Yb²⁰⁺ with a weaker or stronger exclusion principle

Yb²⁰⁺ (tin-like ytterbium) has 50 electrons and a fixed nucleus, with H = Σᵢ(−½∇ᵢ² − 70/rᵢ) + W (continuum, nonrelativistic, atomic units), where W sums 1/rᵢⱼ over 1225 pairs. Suppose that the electrons were fermions with g spin states: g = 2 is the real case, and g = 50 has the same lowest energy as bosons. Bound the lowest energy E(g) for g = 1, 2, 3, 4, 8 and 50.

Bounds on energies and on their ratios are rounded outwards (lower ones down, upper ones up). Gaps and percentages come from the printed numbers.

Without W, shell n holds gn² particles at −2450/n²:

g | shell populations | Σ 1/(2n²) | E(g) ≥
1 | 1, 4, 9, 16, 20 | 12/5 | −11760
2 | 2, 8, 18, 22 | 59/16 | −18069
3 | 3, 12, 27, 8 | 19/4 | −23275
4 | 4, 16, 30 | 17/3 | −27767
8 | 8, 32, 10 | 77/9 | −41923
50 | 50 | 25 | −122500

Smearing the 50 electrons to Gaussians of width s lowers their repulsion, and their difference from a screening charge (charges q shaped like exp(−r²/a²)) has a positive Coulomb energy. Dropping that square gives Onsager's inequality W ≥ Σᵢu(rᵢ) − D, with u(r) = maxₛ[Σq erf(r/√(a² + s²))/r − 1/(√(2π)s)] and D = ΣΣqq′/√(π(a² + a′²)). That leaves independent electrons, whose lowest levels we add up. This holds for every g, with g(2l + 1) places in each level of −½∇² − 70/r + u.

For g = 1, (q, a) = (1.9, 0.035), (6, 0.099), (15.6, 0.25), (26.4, 0.65) gives D ≤ 2676.19 and, per electron, the lower bounds 1s −2239.74, 2s −435.59, 2p³ −428.46, 3s −135.35, 3p³ −131.19, 3d⁵ −122.94, 4s −50.67, 4p³ −48.40, 4d⁵ −43.97, 4f⁷ −37.66, 5s −22.55, 5p³ −21.40, 5d⁵ −19.20, 5f⁷ −16.17, 5g⁴ −12.58, so E(1) ≥ −6129.93 − 2676.19 ≥ −8807. Hartree–Fock for 1s 2s 2p³ 3s 3p³ 3d⁵ 4s 4p³ 4d⁵ 4f⁷ 5s 5p³ 5d⁵ 5f⁷ 5g⁴ gives E(1) ≤ −8691.

For g = 2, (q, a) = (1.7, 0.021), (5.5, 0.06), (16.2, 0.15), (26.6, 0.43) gives D ≤ 4170.38 (the unrounded sum of self-energies near 54.9, 201, 698, 656 and cross terms near 166, 205, 119, 622, 380, 1068) and, per electron, the lower bounds 1s² −2130.23, 2s² −367.23, 2p⁶ −353.50, 3s² −100.16, 3p⁶ −93.61, 3d¹⁰ −80.98, 4s² −35.48, 4p⁶ −32.69, 4d¹⁰ −27.51, 4f⁴ −20.83, so E(2) ≥ −9313.22 − 4170.38 ≥ −13484. Hartree–Fock for [Kr] 4d¹⁰ 4f⁴ gives E(2) ≤ −13241.

For g = 3, (q, a) = (2.5, 0.019), (8.9, 0.061), (25.4, 0.18), (13.2, 0.45) gives D ≤ 5519.79 and, per electron, the lower bounds 1s³ −2040.18, 2s³ −318.81, 2p⁹ −299.57, 3s³ −79.48, 3p⁹ −71.57, 3d¹⁵ −56.77, 4s³ −29.88, 4p⁵ −27.03, so E(3) ≥ −11732.01 − 5519.79 ≥ −17252. Hartree–Fock for 1s³ 2s³ 2p⁹ 3s³ 3p⁹ 3d¹⁵ 4s³ 4p⁵ gives E(3) ≤ −16892.

For g = 4, (q, a) = (3, 0.017), (12, 0.061), (16.8, 0.17), (18.1, 0.28) gives D ≤ 6637.08 and, per electron, the lower bounds 1s⁴ −1969.86, 2s⁴ −286.35, 2p¹² −262.78, 3s⁴ −67.47, 3p¹² −59.03, 3d¹⁴ −43.92, so E(4) ≥ −13771.32 − 6637.08 ≥ −20409. Hartree–Fock for 1s⁴ 2s⁴ 2p¹² 3s⁴ 3p¹² 3d¹⁴ gives E(4) ≤ −19946.

For g = 8, (q, a) = (3.6, 0.013), (5.2, 0.03), (27.5, 0.084), (13.5, 0.26) gives D ≤ 10444.40 and, per electron, the lower bounds 1s⁸ −1748.44, 2s⁸ −203.92, 2p²⁴ −168.24, 3s⁸ −52.36, 3p² −43.63, so E(8) ≥ −20162.78 − 10444.40 ≥ −30608. Hartree–Fock for 1s⁸ 2s⁸ 2p²⁴ 3s⁸ 3p² gives E(8) ≤ −29783.

For g = 50, (q, a) = (2, 0.007), (13.2, 0.014), (25.2, 0.026), (9.5, 0.049) gives D ≤ 40477.53 (the unrounded sum of self-energies near 228, 4965, 9744, 735 and cross terms near 1903, 2112, 433, 12711, 2777, 4870) and, per electron, the lower bounds 1s⁵⁰ −771.90, so E(50) ≥ −38595.00 − 40477.53 ≥ −79073. Hartree–Fock for 1s⁵⁰ gives E(50) ≤ −75633. By hand, 50 copies of exp(−ζr) with ζ = 70 − 5 × 49/16 = 54.6875 give −50ζ²/2 ≤ −74768.

Each gap, split by evaluating the steps in the determinant, against its exchange and self-interaction energy X (uncertified):

g | gap | gap/upper bound's size | smearing loss | dropped square | the rest | X | gap/X
1 | 116 | 1.3% | 42 | 71 | 3 | 204 | 0.57
2 | 243 | 1.8% | 106 | 134 | 3 | 257 | 0.95
3 | 360 | 2.1% | 161 | 196 | 3 | 296 | 1.2
4 | 463 | 2.3% | 207 | 250 | 6 | 327 | 1.4
8 | 825 | 2.8% | 361 | 456 | 8 | 414 | 2.0
50 | 3440 | 4.5% | 1353 | 2053 | 34 | 817 | 4.2

Thomas–Fermi theory would make E proportional to g^(2/3), which ratios of the bounds can test.

g | (g/2)^(2/3) | E(g)/E(2), certified | that scaling is
1 | 0.630 | 0.644 to 0.666 | too small
3 | 1.310 | 1.252 to 1.303 | too large
4 | 1.587 | 1.479 to 1.542 | too large
8 | 2.520 | 2.208 to 2.312 | too large
50 | 8.550 | 5.609 to 5.972 | too large

So the exclusion principle costs Yb²⁰⁺ between 62149 and 65832 hartree.